Local energies of the spin-(1, 3/2) Ising chain with a field along x

Each cell n ∈ ℤ has spins aₙ and bₙ of lengths 1 and 3/2 (ħ = 1), and

H = Σₙ [−aᶻₙbᶻₙ − bᶻₙaᶻₙ₊₁ − 1.5 (aˣₙ + bˣₙ)].

Bound the ground-state energy per cell, e, by Barta's inequality with Jastrow functions.

Bounds are rounded outwards (lower ones down, upper ones and ⟨H⟩ up), but a fraction's decimal after ≈ is rounded to the nearest. Gaps come from the printed bounds.

No off-diagonal element in the z basis is positive. The ground state is then nonnegative, so for any ψ > 0, e is an average of the local energy Hψ/ψ per cell over configurations, and at least its minimum. For spins of length s and z component m, put ψ = φ Π √binomial(2s, s + m). A step from m to m ± 1 then contributes s ∓ m in place of a square root. A pattern lists the sites in the order a₁, b₁, a₂, … and repeats. In patterns, +, 0 and − are m = 1, 0 and −1. Single and double arrows are m = ±½ and ±3/2.

For φ = 1 the local energy is −6.75 on +⇑, −4.75 on +↑, −2.75 on +↓, −0.75 on +⇓ and −3.75 on 0⇑, and a search of all patterns finds nothing lower than −6.75.

For φ = Πₙ u^((aᶻₙ)²) v^((bᶻₙ)²), lowering aᶻₙ multiplies φ by u^(−2aᶻₙ + 1); lowering bᶻₙ, by v^(−2bᶻₙ + 1) (with the values before the move).

pattern | local energy | at u = 3/2, v = 4/3
+⇑ | −3 − 1.5u⁻¹ − 2.25v⁻² | −5.2656
+↑ | −2.5 − 1.5u⁻¹ − 0.75v² | −4.8333
+↓ | −0.5 − 1.5u⁻¹ − 0.75v² | −2.8333
+⇓ | 3 − 1.5u⁻¹ − 2.25v⁻² | 0.7344
0↑ | −1.5 − 0.75v² − 1.5u | −5.0833

Each piece of the local energy depends on at most two consecutive spins, so a configuration is a path through overlapping words, and the lowest is a cycle. The table shows a few, including the lowest from a search of them all, the pattern +⇑, so e ≥ −337/64 ≈ −5.2656.

For φ = Πₙ u^((aᶻₙ)²) v^(2 (aᶻₙbᶻₙ + bᶻₙaᶻₙ₊₁)) w^((bᶻₙ)²), lowering aᶻₙ multiplies φ by u^(−2aᶻₙ + 1) v^(−2bᶻₙ₋₁ − 2bᶻₙ); lowering bᶻₙ, by v^(−2aᶻₙ − 2aᶻₙ₊₁) w^(−2bᶻₙ + 1).

pattern | local energy | at u = 5/4, v = 7/6, w = 8/7
+⇑ | −3 − 1.5u⁻¹v⁻⁶ − 2.25v⁻⁴w⁻² | −4.4057
+↑ | −1 − 1.5(u⁻¹v⁻² + v⁻⁴) − 0.75v⁴w² | −4.50611
+↓ | 1 − 1.5(u⁻¹v² + v⁴) − 0.75v⁻⁴w² | −3.9410
+⇓ | 3 − 1.5u⁻¹v⁶ − 2.25v⁴w⁻² | −3.2174
0⇑ | −2.25w⁻² − 0.75(uv⁻⁶ + uv⁶) | −4.4585
0↑ | −1.5 − 0.75(w² + uv⁻² + uv²) | −4.4444

With words of three spins, the search finds no cycle below the pattern +↑, so e ≥ −4.5062.

A matrix-product state of bond dimension 16 gives e ≤ −4.224. Each row below optimizes one factor for every product of z components of its type and of even degree. Distances count places in the order above. The factors printed above were simplified, so a row of the same type can do better. A gap is the distance to −4.224 as a fraction of |e| ≈ 4.224.

products | factors | e ≥ | gap | some lowest patterns | ⟨H⟩ in ψ | time
one site | 2 | −5.155 | 22% | +⇑, +↑, 0↑ | −3.306 | 0.01 s
pairs, distance ≤ 1 | 4 | −4.454 | 5.4% | +⇑, +↑, 0⇑ | −4.081 | 0.01 s
pairs, distance ≤ 2 | 6 | −4.406 | 4.3% | +⇑, −⇓, −↓−⇓ | −4.114 | 0.02 s
pairs, distance ≤ 3 | 8 | −4.385 | 3.8% | +⇑+↑, +⇑0⇑, +⇑0↑ | not computed | 0.1 s
degree ≤ 4, distance ≤ 1 | 8 | −4.402 | 4.2% | +⇑, +↑, +↓ | −4.112 | 0.03 s
degree ≤ 4, distance ≤ 2 | 20 | −4.296 | 1.7% | +⇑, +↑, 0↑ | −4.154 | 0.8 s

So local energies and that state give −4.296 ≤ e ≤ −4.224. The lower bound comes from the optimized factors of the row “degree ≤ 4, distance ≤ 2”, by a separate certificate that is not printed. For comparison, locally translation-invariant density matrices on four spins give e ≥ −4.255 (0.3 s), a gap of 0.031, which is 2.3 times narrower than the 0.072 of local energies. Altogether, with those density matrices, −4.255 ≤ e ≤ −4.224.